Ising model on the three-layer fcc(111) film, with J₁, J₁′, J₁″, J₂, J₃ and J₃‴

The infinite three-layer fcc(111) film consists of the integer points (x, y, z) with x − y ≡ z mod 3 and z = 0, 2 (type A) or 1 (type B), with metric R² = x² + xy + y² + 2z². Each site has a spin σ = ±1, and H = Σ J σᵢσⱼ, counting each pair once, with couplings labelled by symmetry class.

class | R² | example | pairs per site
1 | 3 | (0,0,0) to (1,1,0), A–A | 2
1′ | 3 | (0,0,0) to (1,0,1), A–B | 2
1″ | 3 | (1,0,1) to (0,2,1), B–B | 1
2 | 6 | (0,0,0) to (0,2,1), A–B | 2
3 | 9 | (0,0,0) to (2,1,1), A–B | 4
3‴ | 9 | (−2,0,1) to (1,0,1), B–B | 1

Bound the ground-state energy per site, E₀, for (J₁, J₁′, J₁″, J₂, J₃, J₃‴) = (4, 4, 3, 1, −1, −1), (5, 4, 3, 1, 1, −1), (−3, 2, 1, 1, −1, 1) and (8, 6, 5, 4, 2, 2).

With spatial averages C = ⟨σᵢσⱼ⟩, the energy per site is E = 2J₁C₁ + 2J₁′C₁′ + J₁″C₁″ + 2J₂C₂ + 4J₃C₃ + J₃‴C₃‴. An inequality that holds in every state of a small cluster can be averaged over all the cluster's symmetry images. That makes it a linear constraint on these moments in any configuration, periodic or not. Below, a, b, c, … are the values on a cluster's sites, in order, and brackets give the classes of their pairs. Each step adds a constraint that the last optimum violates, and minimizes E again. The steps were picked from a wider search, with the final certificate known.

For (4, 4, 3, 1, −1, −1), E = 8C₁ + 8C₁′ + 3C₁″ + 2C₂ − 4C₃ − C₃‴. Term by term, E ≥ −26 at the moments (C₁, C₁′, C₁″, C₂, C₃, C₃‴) = (−1, −1, −1, −1, 1, 1).
On the equilateral triangle a (0,0,0), b (1,1,0), c (1,0,1) [ab in class 1; ac, bc in 1′], ⟨(a+b+c)²⟩ = 3 + 2C₁ + 4C₁′ ≥ 1, as the sum is odd, so L₁ = 1 + C₁ + 2C₁′ ≥ 0. It was −2 at the last optimum; now linear programming gives E ≥ −18 at (−1, 0, −1, −1, 1, 1).
On the triangle a (0,0,0), b (−1,2,0), c (2,1,1) [ab in 1; ac, bc in 3], (a+b−c)² ≥ 1 gives L₂ = 1 + C₁ − 2C₃ ≥ 0. It was −2; now E ≥ −14 at (−1, 0, −1, −1, 0, 1).
On (1,0,1), (2,1,1), (0,2,1) [all pairs in class 1″], (a+b+c)² ≥ 1 gives L₃ = 1 + 3C₁″ ≥ 0. It was −2; now E ≥ −12 at (−1, 0, −1/3, −1, 0, 1).
On (2,−1,0), (0,0,0), (1,1,0) [all pairs in class 1], (a+b+c)² ≥ 1 gives L₄ = 1 + 3C₁ ≥ 0. It was −2; now E ≥ −32/3 at (−1/3, −1/3, −1/3, −1, 1/3, 1).
On (0,0,0), (1,0,1), (0,2,1) [ab in 1′; bc in 1″; ac in 2], (a+b+c)² ≥ 1 gives L₅ = 1 + C₁′ + C₁″ + C₂ ≥ 0. It was −2/3; now E ≥ −28/3 at (−1/3, −1/3, −1/3, −1/3, 1/3, 1).
On (0,0,0), (−1,1,1), (2,1,1) [ab in 1′; ac in 3; bc in 3‴], (a+b−c)² ≥ 1 gives L₆ = 1 + C₁′ − C₃ − C₃‴ ≥ 0. It was −2/3; now E ≥ −26/3 at (−1/3, −1/3, −1/3, −1/3, 1/3, 1/3).
On a (2,−1,0), b (0,0,0), c (1,1,0), d (1,0,1), e (0,2,1) [ab, ac, bc in 1; ad, bd, cd, ce in 1′; de in 1″; be in 2; ae in 3], ⟨(a+b+c+d+e)²⟩ = 5 + 6C₁ + 8C₁′ + 2C₁″ + 2C₂ + 2C₃ ≥ 1, so L₇ = 2 + 3C₁ + 4C₁′ + C₁″ + C₂ + C₃ ≥ 0. It was −2/3; now E ≥ −68/9 at (−1/3, −1/9, −1/3, −5/9, 1/3, 5/9).
On a (0,0,0), b (1,1,0), c (−1,2,0), d (0,−1,1), e (0,2,1) [ab, ac, bc in 1; ad, be, ce in 1′; ae in 2; bd, cd in 3; de in 3‴], ⟨(a+b+c−d+e)²⟩ = 5 + 6C₁ + 2C₁′ + 2C₂ − 4C₃ − 2C₃‴ ≥ 1, so L₈ = 2 + 3C₁ + C₁′ + C₂ − 2C₃ − C₃‴ ≥ 0. It was −8/9; now E ≥ −244/33 at (−1/11, −13/33, −1/3, −3/11, 5/11, 5/33).
On (0,0,0), (0,−1,1), (1,0,1) [ab, ac in 1′; bc in 1″], (a+b+c)² ≥ 1 gives L₉ = 1 + 2C₁′ + C₁″ ≥ 0. It was −4/33; now E ≥ −22/3 at (−1/3, −1/3, −1/3, 1/3, 1/3, 1/3).
The certificate is E + 22/3 = 2L₂ + (1/3)L₃ + (1/2)L₆ + (3/2)L₇ + (1/2)L₈ + (1/2)L₉, in which no term is negative. From above, a search of periodic cells suggests σ = −1 only where y + 2z ≡ 0, 1 mod 4 (12-site cell). Per cell 16 of 24, 16 of 24, 8 of 12, 8 of 24, 16 of 48 and 4 of 12 pairs are antiparallel, which matches the optimum, so E₀ = −22/3.
Relative to the ordering energy (a uniformly random configuration’s energy minus this one’s), 22/3, the gap went 255%, 145%, 91%, 64%, 45%, 27%, 18%, 3.0%, 0.83%, 0, and dropping one constraint reopens it to 18% (L₂), 3.0% (L₃), 9.1% (L₇), 3.0% (L₈) or 0.83% (L₉). Dropping just L₆ costs nothing. For general couplings the multipliers are 2J₁ − 6J₂ on L₂, (2J₁ − J₁′ + J₁″ − 5J₂ + 2J₃ − J₃‴)/3 on L₃, (4J₁ − 14J₂ + 4J₃ − 3J₃‴)/2 on L₆, (4J₁ − 10J₂ + 4J₃ − J₃‴)/2 on L₇, (14J₂ + J₃‴ − 4J₁ − 4J₃)/2 on L₈ and (2J₁′ + 20J₂ + 3J₃‴ − 8J₁ − 8J₃)/2 on L₉. Varying J₃ alone, the proof holds for −5/4 ≤ J₃ ≤ −7/8.

For (5, 4, 3, 1, 1, −1), E = 10C₁ + 8C₁′ + 3C₁″ + 2C₂ + 4C₃ − C₃‴. With L₁ to L₉, E ≥ −26/3 at (−1/3, −1/6, −1/3, 1, −1, 1).
On the sites of L₂, (a+b+c)² ≥ 1 gives L₁₀ = 1 + C₁ + 2C₃ ≥ 0. It was −4/3; now E ≥ −22/3 at (−1/3, −1/3, −1/3, 1, −1/3, 1).
On the sites of L₈, ⟨(a+b+c+d−e)²⟩ = 5 + 6C₁ − 2C₁′ − 2C₂ + 4C₃ − 2C₃‴ ≥ 1, so L₁₁ = 2 + 3C₁ − C₁′ − C₂ + 2C₃ − C₃‴ ≥ 0. It was −4/3, but (−1/3, 1/9, −1/3, −7/9, −1/3, 1) still reaches −22/3.
On (0,0,0), (2,1,1), (0,2,1) [bc in 1″; ac in 2; ab in 3], (a+b+c)² ≥ 1 gives L₁₂ = 1 + C₁″ + C₂ + C₃ ≥ 0. It was −4/9; now E ≥ −64/9 at (−1/3, 0, −1/3, −4/9, −2/9, 1).
On (0,0,0), (−2,0,1), (1,0,1) [ac in 1′; ab in 2; bc in 3‴], (a+b−c)² ≥ 1 gives L₁₃ = 1 − C₁′ + C₂ − C₃‴ ≥ 0. It was −4/9; now E ≥ −7 at (−1/3, 0, −1/3, −1/3, −1/3, 2/3).
On a (0,0,0), b (−2,1,0), c (1,0,1), d (−1,1,1), e (0,2,1) [ab in 1; ac, ad, bd in 1′; cd, ce, de in 1″; ae in 2; bc, be in 3], ⟨(a+b+c+d+e)²⟩ = 5 + 2C₁ + 6C₁′ + 6C₁″ + 2C₂ + 4C₃ ≥ 1, so L₁₄ = 2 + C₁ + 3C₁′ + 3C₁″ + C₂ + 2C₃ ≥ 0. It was −1/3; now E ≥ −62/9 at (−1/3, −1/9, −1/3, −1/9, −1/9, 1).
The certificate is E + 62/9 = (5/9)L₄ + 2L₇ + (2/3)L₁₁ + (1/3)L₁₃ + (1/3)L₁₄. Take σ = +1 only where 3x + z ≡ 0, 1, 7, 8 mod 9 (9-site cell). Per cell 12 of 18, 10 of 18, 6 of 9, 10 of 18, 20 of 36 and 0 of 9 pairs are antiparallel, which matches the optimum, so E₀ = −62/9.
Relative to the ordering energy, 62/9, the gap went 26%, 6.5%, 6.5%, 3.2%, 1.6%, 0, and dropping one constraint reopens it to 6.5% (L₄), 26% (L₇), 6.5% (L₁₁), 2.6% (L₁₃) or 1.6% (L₁₄). The simpler choice of σ = −1 only where x + y ≡ 0 mod 2 (6-site cell) has moments (−1/3, −1/3, −1/3, 1, −1/3, −1/3), so the certificate's nonzero term is L₁₃ = 8/3, and it lies (1/3)·(8/3) = 8/9 above the lower bound.

For (−3, 2, 1, 1, −1, 1), E = −6C₁ + 4C₁′ + C₁″ + 2C₂ − 4C₃ + C₃‴. With L₁ to L₁₄, E ≥ −16 at (1, −1, 1, −1, 1, −1).
On (0,0,0), (1,1,0), (0,−1,1) [ab in 1; ac in 1′; bc in 3], (a−b+c)² ≥ 1 gives L₁₅ = 1 − C₁ + C₁′ − C₃ ≥ 0. It was −2; now E ≥ −28/3 at (1, 1/3, −1/3, −1, 1/3, −1).
On (1,−3,1), (−2,0,1), (1,0,1) [all pairs in class 3‴], (a+b+c)² ≥ 1 gives L₁₆ = 1 + 3C₃‴ ≥ 0. It was −2; now E ≥ −26/3 at (1, 1/3, −1/3, −1, 1/3, −1/3).
On (0,0,0), (−2,1,0), (0,2,1) [ab in 1; ac in 2; bc in 3], (a−b+c)² ≥ 1 gives L₁₇ = 1 − C₁ + C₂ − C₃ ≥ 0. It was −4/3; now E ≥ −22/3 at (1, −1, 1, −1, −1, −1/3).
On (0,0,0), (3,−1,1), (0,2,1) [ac in 2; ab in 3; bc in 3‴], (a+b+c)² ≥ 1 gives L₁₈ = 1 + C₂ + C₃ + C₃‴ ≥ 0. It was −4/3, but (1, −1/3, −1/3, −1/3, −1/3, −1/3) still reaches −22/3.
On a (0,0,0), b (0,−1,1), c (3,−1,1), d (1,0,1), e (0,2,1) [ab, ad in 1′; bd, cd, de in 1″; ae in 2; ac in 3; bc, be, ce in 3‴], ⟨(a+b+c+d+e)²⟩ = 5 + 4C₁′ + 6C₁″ + 2C₂ + 2C₃ + 6C₃‴ ≥ 1, so L₁₉ = 2 + 2C₁′ + 3C₁″ + C₂ + C₃ + 3C₃‴ ≥ 0. It was −4/3; now E ≥ −7 at (1, −1/2, 0, −1/2, −1/2, 0).
The certificate is E + 7 = (1/4)L₅ + (13/4)L₁₅ + (5/4)L₁₇ + (1/4)L₁₈ + (1/4)L₁₉ + (3/2)(1 − C₁). Take σ = −1 only at (1,0,1), (2,1,1), (1,3,1), with periods (2,2,0), (−2,4,0) (12-site cell). Per cell 0 of 24, 18 of 24, 6 of 12, 18 of 24, 36 of 48 and 6 of 12 pairs are antiparallel, which matches the optimum, so E₀ = −7.
Relative to the ordering energy, 7, the gap went 129%, 33%, 24%, 4.8%, 4.8%, 0, and dropping one constraint reopens it to 43% (L₁₅), 24% (L₁₇), 4.8% (L₁₈) or 4.8% (L₁₉). Dropping just L₅ costs nothing. For general couplings the multipliers are (3J₁′ + J₁″ + 3J₂ + 6J₃ − 3J₃‴)/4 on L₅, (7J₁′ − 3J₁″ − J₂ − 2J₃ + J₃‴)/4 on L₁₅, (J₁″ + 3J₂ + J₃‴ − 5J₁′ − 10J₃)/4 on L₁₇, (3J₁′ − 3J₁″ + 3J₂ + 6J₃ + J₃‴)/4 on L₁₈, (J₁″ + J₃‴ − J₁′ − J₂ − 2J₃)/4 on L₁₉ and (J₁″ + 6J₃ − 4J₁ − J₁′ − J₂ − J₃‴)/2 on (1 − C₁). Varying J₁″ alone, the proof holds for 0 ≤ J₁″ ≤ 4/3. Below 0 the structure is beaten by σ = −1 on type A and σ = +1 on type B, with moments (1, −1, 1, −1, −1, 1).

For (8, 6, 5, 4, 2, 2), E = 16C₁ + 12C₁′ + 5C₁″ + 8C₂ + 8C₃ + 2C₃‴. With L₁ to L₁₉, E ≥ −27/2 at (−1/3, 0, 1/6, −5/6, −1/3, 1/6).
On a (0,0,0), b (−2,1,0), c (−1,2,0), d (1,0,1), e (0,2,1) [ab, ac, bc in 1; ad, ce in 1′; de in 1″; ae, cd in 2; bd, be in 3], ⟨(a+b+c+d+e)²⟩ = 5 + 6C₁ + 4C₁′ + 2C₁″ + 4C₂ + 4C₃ ≥ 1, so L₂₀ = 2 + 3C₁ + 2C₁′ + C₁″ + 2C₂ + 2C₃ ≥ 0. It was −7/6; now E ≥ −75/7 at (−1/3, −1/7, −1/7, −37/63, 19/63, −1/3).
On a (0,0,0), b (1,1,0), c (−1,2,0), d (1,0,1), e (0,2,1) [ab, ac, bc in 1; ad, bd, be, ce in 1′; de in 1″; ae, cd in 2], ⟨(a+b+c+d+e)²⟩ = 5 + 6C₁ + 8C₁′ + 2C₁″ + 4C₂ ≥ 1, so L₂₁ = 2 + 3C₁ + 4C₁′ + C₁″ + 2C₂ ≥ 0. It was −8/9, but (−1/3, −1/7, −1/7, −1/7, −1/7, −1/3) still reaches −75/7.
On a (2,−1,0), b (0,0,0), c (1,1,0), d (0,−1,1), e (3,−1,1), f (1,0,1), g (0,2,1) [ab, ac, bc in 1; ae, af, bd, bf, cf, cg in 1′; df, ef, fg in 1″; ad, bg, ce in 2; ag, be, cd in 3; de, dg, eg in 3‴], ⟨(a+b+c+d+e+f+g)²⟩ = 7 + 6C₁ + 12C₁′ + 6C₁″ + 6C₂ + 6C₃ + 6C₃‴ ≥ 1, so L₂₂ = 1 + C₁ + 2C₁′ + C₁″ + C₂ + C₃ + C₃‴ ≥ 0. It was −8/21; now E ≥ −31/3 at (−1/3, −1/3, 1, −1/3, −1/3, −1/3).
On the sites of L₈, ⟨(a+b+c+d+e)²⟩ = 5 + 6C₁ + 6C₁′ + 2C₂ + 4C₃ + 2C₃‴ ≥ 1, so L₂₃ = 2 + 3C₁ + 3C₁′ + C₂ + 2C₃ + C₃‴ ≥ 0. It was −4/3; now E ≥ −10 at (−1/3, −1/6, 0, −1/6, −1/6, 0).
The certificate is E + 10 = (5/4)L₄ + (1/2)L₇ + (21/8)L₂₀ + (1/8)L₂₁ + (7/4)L₂₂ + (1/4)L₂₃. Take σ = −1 only at (0,0,0), (3,0,0), (0,3,0), (3,3,0), (0,−1,1), (3,−1,1), (1,0,1), (−1,1,1), (2,1,1), (3,2,1), (1,3,1), (4,3,1), (−1,4,1), (0,1,2), (3,1,2), (0,4,2), (3,4,2), with periods (6,0,0), (0,6,0) (36-site cell). Per cell 48 of 72, 42 of 72, 18 of 36, 42 of 72, 84 of 144 and 18 of 36 pairs are antiparallel, which matches the optimum, so E₀ = −10.
Relative to the ordering energy, 10, the gap went 35%, 7.1%, 7.1%, 3.3%, 0, and dropping one constraint reopens it to 17% (L₄), 1.7% (L₇), 21% (L₂₀), 0.91% (L₂₁), 5.8% (L₂₂) or 3.3% (L₂₃). As C₂ = −1/6 − (5/24)L₄ − (3/4)L₇ + (5/16)L₂₀ + (9/16)L₂₁ − (1/8)L₂₂ + (1/8)L₂₃, any configuration within ε of E₀ has −1/6 − (3/2)ε ≤ C₂ ≤ −1/6 + (9/2)ε.

The searches whose results were kept took 0.07 s, with candidate clusters and inequalities already listed.